Lehmann's bounds on two ¹A₁ levels of BeH₄⁶⁺ (centred tetrahedron, R = 0.8 bohr)

Two electrons move in the continuum around fixed nuclei: H(1), H(2), H(3) and H(4) form a regular tetrahedron, at a distance R from Be at its centre, where R = 0.8. In atomic units Ĥ = h₁ + h₂ + 1/r₁₂, with h = −∇²/2 − 4/r_Be − 1/r_H(1) − 1/r_H(2) − 1/r_H(3) − 1/r_H(4). Energies omit the nuclear repulsion, 4·4/0.8 + 6·1/1.3064 ≈ 24.593. The point group is Td, with Be at (0, 0, 0) and H(1) at (0.46, 0.46, 0.46) and the others placed by symmetry. In the sector ¹A₁ (totally symmetric), the levels are E₀ ≤ E₁ ≤ …, with each multiplet counted once. Enclose the lowest few together.

Energy bounds are rounded outwards (lower ones and ρ down, upper ones up), and certified gaps are rounded up. The height above E₀ and its percentage come from the printed bounds.

The states of h below −2.5 are counted by the eigenvalues above 1 of its Birman–Schwinger kernel. Expanding that in 1425 Sturmians, with a bound on the rest, shows that eigenvalue number 15 is at most 0.906, so there are only 14: 3×a₁ + 3×t₂ + e. Gaussian orbitals |i⟩ approximate those, and 3×t₂ + e + 2×a₁ more, marked °, allow for correlation. Bounds on their residuals prove h ≥ Σ eᵢ|i⟩⟨i| − 2.5(1 − P), where P projects on all 27. These are the main ones used below, with their radius about the centre of charge, their mean inverse distance from each kind of centre (which shows where they sit) and their e:

orbital | √⟨r²⟩ | ⟨1/r_Be⟩ | ⟨1/r_H(1)⟩ | e
1a₁ | 0.424 | 4.03 | 1.25 | −12.981
1t₂ | 0.945 | 1.35 | 1.13 | −6.093
2a₁ | 1.16 | 1.52 | 0.97 | −5.455
3a₁ | 2.3 | 0.73 | 0.55 | −2.756
4a₁° | 1.5 | 1.02 | 1.26 | −1.030
5a₁° | 0.95 | 4.52 | 1.13 | 0.344

Without repulsion a configuration has its bare energy, the sum of its e. A state with an electron outside P is only known to lie above −12.981 − 2.5 = −15.481, a ceiling on every bound from these orbitals. Bazley's projection restores part of the repulsion: by Cauchy–Schwarz, 1/r₁₂ is at least the operator that is (Q r₁₂ Q)⁻¹ on a set Q of configurations and 0 elsewhere, so that replacement lowers every level.

Alone in Q, a configuration is lifted by 1/⟨r₁₂⟩, which is less than its true ⟨1/r₁₂⟩, while the others stay at their bare energies. The lowest few are:

sector | configuration | bare | ⟨r₁₂⟩ | bare + 1/⟨r₁₂⟩ | ⟨1/r₁₂⟩
¹A₁ | (1a₁)² | −12.981 − 12.981 = −25.962 | 0.5373 | −24.10 | 2.53
¹A₁ | 1a₁ 2a₁ | −12.981 − 5.455 = −18.436 | 1.128 | −17.55 | 1.34
¹A₁ | 1a₁ 3a₁ | −12.981 − 2.756 = −15.737 | 2.197 | −15.28 | 0.659
¹A₁ | 1a₁ 4a₁° | −12.981 − 1.030 = −14.011 | 1.342 | −13.27 | 1.02
¹A₁ | 1a₁ 5a₁° | −12.981 + 0.344 = −12.637 | 0.8144 | −11.41 | 2.48
¹A₁ | (1t₂)² | −6.093 − 6.093 = −12.186 | 1.167 | −11.33 | 1.26
¹A₁ | (2a₁)² | −5.455 − 5.455 = −10.910 | 1.523 | −10.25 | 0.847

That projection supplies a ρ ≤ Eₙ. Take the lowest n Ritz functions ψ of K correlated Gaussians, with upper bounds λ and residuals r = (Ĥ − λ)ψ. If their matrix of (Ĥ − x)(Ĥ − ρ) has k negative eigenvalues, then at least k levels lie between x and ρ, so Eₙ₋ₖ > x. That is Lehmann's bound. Even with half its kinetic energy, h is certified to stay above −22. So with T the electrons' kinetic energy and any s > 0, Ĥ + c ≥ (T + s)/2 for c = 44 + s/2. Dividing the product by Ĥ + c gives a weighted bound, in which (ρ + c)μ takes the place of ‖r‖² when x is near λ, for a certified μ ≥ 2⟨r|(T + s)⁻¹|r⟩. For comparison, "one by one" estimates the gap from applying that to single functions from the top down, each taking as its ρ the better of the result for the level above and Bazley's bound on it.

¹A₁ has 5·6/2 (a₁⊗a₁) + 6·7/2 (t₂⊗t₂) + 2·3/2 (e⊗e) = 39 configurations. With Q made from the lowest orbitals:

orbitals | size of Q | E₀ ≥ | E₁ ≥ | E₂ ≥
1 | 1 | −24.101 | −18.436 | −15.737
4 | 2 | −24.077 | −18.436 | −15.737
5 | 4 | −23.987 | −17.457 | −15.737
8 | 6 | −23.987 | −17.456 | −15.737
14 | 13 | −23.957 | −17.409 | ceiling
22 | 24 | −23.927 | −17.404 | ceiling
27 | 39 | −23.744 | −17.257 | ceiling

Take n = 2, ρ = −15.481, s = 10 and c = 49. In brackets is each Ritz value's gap to its weighted lower bound, with both rounded outwards:

K | λ₀ | λ₁ | seconds
4 | −23.272 (4.433) | −16.857 (8.627) | 0.4
8 | −23.510 (0.571) | −17.107 (2.914) | 1.1
16 | −23.566 (0.096) | −17.169 (0.467) | 3.2
32 | −23.5749 (0.0098) | −17.178 (0.061) | 11
64 | −23.57576 (0.00081) | −17.1798 (0.0041) | 39
128 | −23.575829 (0.000050) | −17.17993 (0.00033) | 180

At K = 128, the certified gaps compare with the estimates from the matrix's diagonal alone:

level | ‖r‖²/(ρ − λ) | unweighted gap | μ(ρ + c)/(ρ − λ) | weighted gap | one by one
E₀ | 1.71/8.094829 ≈ 0.21 | 0.22 | 1.19×10⁻⁵·33.519/8.094829 ≈ 4.9×10⁻⁵ | 0.000050 | 5.9×10⁻⁵
E₁ | 1.62/1.69893 ≈ 0.95 | 0.96 | 1.65×10⁻⁵·33.519/1.69893 ≈ 0.00033 | 0.00033 | 0.00033

level | leading configurations (uncertified) | best enclosure | height above E₀
E₀ | (1a₁)² 98% | [−23.575879, −23.575829] | —
E₁ | 1a₁ 2a₁ 95% | [−17.18026, −17.17993] | [6.395569, 6.395949] (±0.0030%)